A particle in a wavy disc with the harmonics 1, 3 and 6

A hard wall follows (0.6ρ cos t, ρ sin t), with ρ = 1 + 0.15 cos t − 0.15 cos 3t + 0.02 cos 6t. Bound the lowest eigenvalue λ of the continuum −∇² inside.

Bounds, including those on the sums u and v, are rounded outwards (lower ones down, upper ones up). Percentages come from the printed bounds.

The area is 0.61362π, so Faber–Krahn gives λ ≥ 9.424. In polar coordinates, these two sums solve −∇²ψ = k²ψ exactly, for k = 3.35 and 3.42:

u = J₀(3.35r) + 0.16 J₁(3.35r) cos θ − 0.51 J₂(3.35r) cos 2θ − 0.84 J₃(3.35r) cos 3θ + 0.65 J₄(3.35r) cos 4θ − 0.89 J₅(3.35r) cos 5θ + 0.61 J₆(3.35r) cos 6θ
v = J₀(3.42r) + 0.21 J₁(3.42r) cos θ − 0.54 J₂(3.42r) cos 2θ − 0.8 J₃(3.42r) cos 3θ + 0.6 J₄(3.42r) cos 4θ − 0.86 J₅(3.42r) cos 5θ + 0.75 J₆(3.42r) cos 6θ

Along the part of the wall that symmetry doesn't repeat, with each term rounded to four decimals and left out if that gives zero:

t | r, θ | u on the wall | v on the wall
0° | 0.612, 0.0° | 0.1950 + 0.0917 − 0.1856 − 0.1151 + 0.0241 − 0.0070 + 0.0008 = 0.0039 | 0.1706 + 0.1195 − 0.2015 − 0.1153 + 0.0240 − 0.0075 + 0.0012 = −0.0090
15° | 0.659, 24.1° | 0.1054 + 0.0810 − 0.1351 − 0.0421 − 0.0034 + 0.0050 − 0.0010 = 0.0098 | 0.0800 + 0.1050 − 0.1462 − 0.0421 − 0.0034 + 0.0053 − 0.0014 = −0.0028
30° | 0.800, 43.9° | −0.1341 + 0.0516 − 0.0092 + 0.1400 − 0.0602 + 0.0182 − 0.0004 = 0.0059 | −0.1587 + 0.0651 − 0.0098 + 0.1389 − 0.0594 + 0.0193 − 0.0006 = −0.0052
45° | 1.000, 59.0° | −0.3545 + 0.0165 + 0.1138 + 0.3071 − 0.0657 − 0.0256 + 0.0123 = 0.0039 | −0.3675 + 0.0185 + 0.1189 + 0.3004 − 0.0642 − 0.0268 + 0.0168 = −0.0039
60° | 1.141, 70.9° | −0.4027 + 0.0002 + 0.1622 + 0.2968 + 0.0388 − 0.0994 + 0.0100 = 0.0059 | −0.4018 − 0.0019 + 0.1643 + 0.2863 + 0.0375 − 0.1036 + 0.0136 = −0.0056
75° | 1.120, 80.9° | −0.4015 + 0.0008 + 0.2028 + 0.1601 + 0.1271 − 0.0667 − 0.0127 = 0.0099 | −0.4028 + 0.2066 + 0.1548 + 0.1232 − 0.0696 − 0.0172 = −0.0050
90° | 0.980, 90.0° | −0.3405 + 0.2444 + 0.1117 − 0.0112 = 0.0044 | −0.3551 + 0.2560 + 0.1092 − 0.0153 = −0.0052
105° | 0.837, 99.1° | −0.1861 − 0.0104 + 0.2314 − 0.1056 + 0.0559 + 0.0205 − 0.0028 = 0.0029 | −0.2094 − 0.0130 + 0.2468 − 0.1045 + 0.0550 + 0.0216 − 0.0038 = −0.0073
120° | 0.729, 109.1° | −0.0186 − 0.0268 + 0.1753 − 0.1454 + 0.0104 + 0.0155 + 0.0009 = 0.0113 | −0.0444 − 0.0343 + 0.1888 − 0.1448 + 0.0103 + 0.0165 + 0.0013 = −0.0066
135° | 0.650, 121.0° | 0.1235 − 0.0460 + 0.0937 − 0.1328 − 0.0166 + 0.0039 + 0.0012 = 0.0269 | 0.0982 − 0.0597 + 0.1015 − 0.1328 − 0.0165 + 0.0042 + 0.0016 = −0.0035
150° | 0.613, 136.1° | 0.1931 − 0.0660 − 0.0072 − 0.0769 − 0.0242 − 0.0055 − 0.0001 = 0.0132 | 0.1686 − 0.0860 − 0.0078 − 0.0770 − 0.0241 − 0.0058 − 0.0001 = −0.0322
165° | 0.610, 155.9° | 0.1987 − 0.0838 − 0.1234 + 0.0349 − 0.0026 − 0.0035 − 0.0007 = 0.0196 | 0.1743 − 0.1092 − 0.1340 + 0.0350 − 0.0026 − 0.0037 − 0.0009 = −0.0411
180° | 0.612, 180.0° | 0.1950 − 0.0917 − 0.1856 + 0.1151 + 0.0241 + 0.0070 + 0.0008 = 0.0647 | 0.1706 − 0.1195 − 0.2015 + 0.1153 + 0.0240 + 0.0075 + 0.0012 = −0.0024

A fine grid with a bound on the second derivative proves u ≥ 0.0021 and v ≤ −0.0018 on the whole wall. As v(0) = 1, a nodal domain of v lies inside, so λ ≤ 3.42² = 11.6964. If u were negative somewhere inside, that nodal domain would have the level 3.35², and so by Faber–Krahn an area of at least 0.5153π. For r ≤ 0.35, |Jₘ(x)| ≤ (x/2)ᵐ/m! gives u ≥ J₀(1.1725) − 0.214 > 0. The remaining area 0.49112π is too small. So u is positive, and by Barta λ ≥ 3.35² = 11.2225. Linear programs for the coefficients, which must leave a margin for the gaps in the grid, give:

highest order | lower | upper | gap/upper | time
0 | 4.3 | 15.6 | 72% | 0.1 s
1 | 5.2 | 15.6 | 67% | 0.3 s
2 | 8.7 | 14.3 | 39% | 0.3 s
4 | 11.22 | 11.94 | 6.0% | 0.4 s
7 | 11.33 | 11.64 | 2.7% | 0.7 s
11 | 11.432 | 11.528 | 0.83% | 0.8 s
17 | 11.447 | 11.513 | 0.57% | 1.4 s

The best lower bound, 11.447, beats Faber–Krahn by 21%.